A spin-6 Bose gas with collision energies 0, 0, 0, 6, 9, 8, 6: bounds for all particle numbers

N bosons of spin f = 6 share one spatial mode, so each has 13 states. With n_F the number of pairs of total spin F = 0, 2, 4, 6, 8, 10, 12,
H = 6 n₆ + 9 n₈ + 8 n₁₀ + 6 n₁₂.
Bound the ground-state energy E_N for every N, and the energy per pair e = lim 2E_N/N².

Bounds are rounded outwards (lower ones down, upper ones up), and the certificate's constant and x_F terms down. Gaps and percentages come from the printed numbers.

The energy per pair is linear in the fractions x_F of pairs with each F, and any condensate bounds it from above. In one Zeeman state the x_F are squared Clebsch–Gordan coefficients, and the energies are about 6 for |6⟩, 6.957 for |5⟩, 7.518 for |4⟩, 6.941 for |3⟩, 5.583 for |2⟩, 5.160 for |1⟩ and 5.044 for |0⟩. The lowest has x = (1/13, 14/143, 252/2431, 400/3553, 350/2717, 15876/96577, 30492/96577). Among all superpositions of two Zeeman states, the following have the two lowest interior minima. The state √p |6⟩ + √(1 − p) |−6⟩ has 6 p² + 6 (1 − p)² + (37176/39767) p(1 − p), which is 128595/39767 ≤ 3.234 at p = 1/2. The state √p |6⟩ + √(1 − p) |−5⟩ has at most 6 p² + (160/23) (1 − p)² + 3.5753 p(1 − p), which is at most 4.109 at p = 0.551. A search over all 13 amplitudes finds nothing below the best of these, so e ≤ 3.234, with x ≈ (0.07692, 0.24176, 0.14399, 0.03406, 0.00318, 0.00009, 0.50000).

For k = 1, …, 12, the rank-k multipole's square, N + 2 Σ R_k(F) n_F with the 6j symbol R_k(F) = 13{6 6 F; 6 6 k}, isn't negative. So G_k = Σ R_k(F) x_F ≥ −1/(N − 1), which tends to 0. Minimizing over the x_F under such conditions bounds e from below. Start from e ≥ 0 at x₀ = 1, and each time impose the violated one that gains most. Only the closest runners-up are named, and bounds come from the unrounded minima.
1. G₁ = (−42 x₀ − 39 x₂ − 32 x₄ − 21 x₆ − 6 x₈ + 13 x₁₀ + 36 x₁₂)/42 is −1 there. Imposing G₁ ≥ 0 gives e ≥ 2.823, at x₄ = 9/17 and x₁₂ = 8/17. In its place, G₃ (which was −1.0) would give no gain, G₅ (which was −1.0) would give no gain and G₇ (which was −1.0) would give no gain.
2. G₉ = (−9044 x₀ + 4522 x₂ − 3192 x₄ + 1505 x₆ + 2762 x₈ + 349 x₁₀ + 4 x₁₂)/9044 is −0.187 there. Imposing G₉ ≥ 0 gives e ≥ 2.953, at x₂ ≈ 0.210, x₄ ≈ 0.298 and x₁₂ ≈ 0.492. In its place, G₆ (which was −0.13) would give 2.907, G₄ (which was −0.096) would give 2.882 and G₇ (which was −0.030) would give 2.867.
3. G₁₀ = (624036 x₀ − 222870 x₂ − 20976 x₄ + 254541 x₆ + 77694 x₈ + 4981 x₁₀ + 36 x₁₂)/624036 is −0.085 there. Imposing G₁₀ ≥ 0 gives e ≥ 3.086, at x₀ ≈ 0.103, x₂ ≈ 0.279, x₄ ≈ 0.104 and x₁₂ ≈ 0.514. In its place, G₆ (which was −0.092) would give 3.036.
4. G₃ = (−308 x₀ − 184 x₂ + 19 x₄ + 140 x₆ + 58 x₈ − 132 x₁₀ + 121 x₁₂)/308 is −0.061 there. Imposing G₃ ≥ 0 gives e ≥ 3.221, at x₀ ≈ 0.077, x₂ ≈ 0.243, x₄ ≈ 0.143, x₆ ≈ 0.036 and x₁₂ ≈ 0.501. In its place, G₅ (which was −0.040) would give 3.221.
All 12 now hold. As Σ x_F = 1,
6 x₆ + 9 x₈ + 8 x₁₀ + 6 x₁₂ ≥ 3.2207 + 2.231 G₁ + 4.181 G₉ + 5.391 G₁₀ + 2.2 G₃ + 3.7356 x₈ + 4.8272 x₁₀,
so for every N, 3.2207 N(N − 1) − 14.003 N ≤ 2E_N ≤ (128595/39767) N(N − 1). This certificate is rounded. The unrounded one, which isn't printed, proves the stronger 3.221.

Unrounded, the best condensate has, for k ≤ 8, G₁ = 0, G₂ ≈ 0.63, G₃ = 0, G₄ ≈ 0.21, G₅ = 0, G₆ ≈ 0.034, G₇ = 0, G₈ ≈ 0.0024. With its energy rounded up to 3.234, the excess of 0.0133 over 3.2207 comes from the certificate's terms (multiplier times value in the unrounded state), led by 3.7356·0.00318 for x₈ (89%), 4.8272·9.32×10⁻⁵ for x₁₀ (3%) and 5.391·5.77×10⁻⁵ for G₁₀ (2%). The other 6% is rounding.

Any q of the bosons have at least the q-particle ground energy, so that energy per pair also bounds e. It can be taken for the plain H, or after subtracting the best multiples of the G_k.
q | levels | e ≥, plain | e ≥, with G_k | gap | time
2 | 7 | 0.000 | 3.221 | 0.46% | 2 ms
3 | 25 | 2.002 | 3.222 | 0.43% | 0.2 s
4 | 86 | 2.002 | 3.227 | 0.25% | 0.6 s
6 | 676 | 2.448 | 3.229 | 0.18% | 3 s
Gaps are shares of 549/91 − 3.234, the gain over the mean pair energy. So 3.229 ≤ e ≤ 3.234, with the lower bound from the row q = 6, whose own certificate isn't printed. With the energy capped at that upper bound, the linear program proves that the optimal condensate has 0.074 ≤ x₀ and a spin per boson, √(42 G₁), of at most 0.41.

At finite N, the bounds on E_N are:
N | ≥ (same certificate) | ≥ (linear program at this N) | ≤ (diagonalization) | ≤ (condensate)
4 | −8.7 | 9.5 | 12.1 | 19.5
5 | −2.9 | 18.9 | 24.5 | 32.4
6 | 6.3 | 31.5 | 36.8 | 48.6
8 | 34.1 | 65.6 | 74.6 | 90.6
9 | 52.9 | 87.4 | 100.2 | 116.5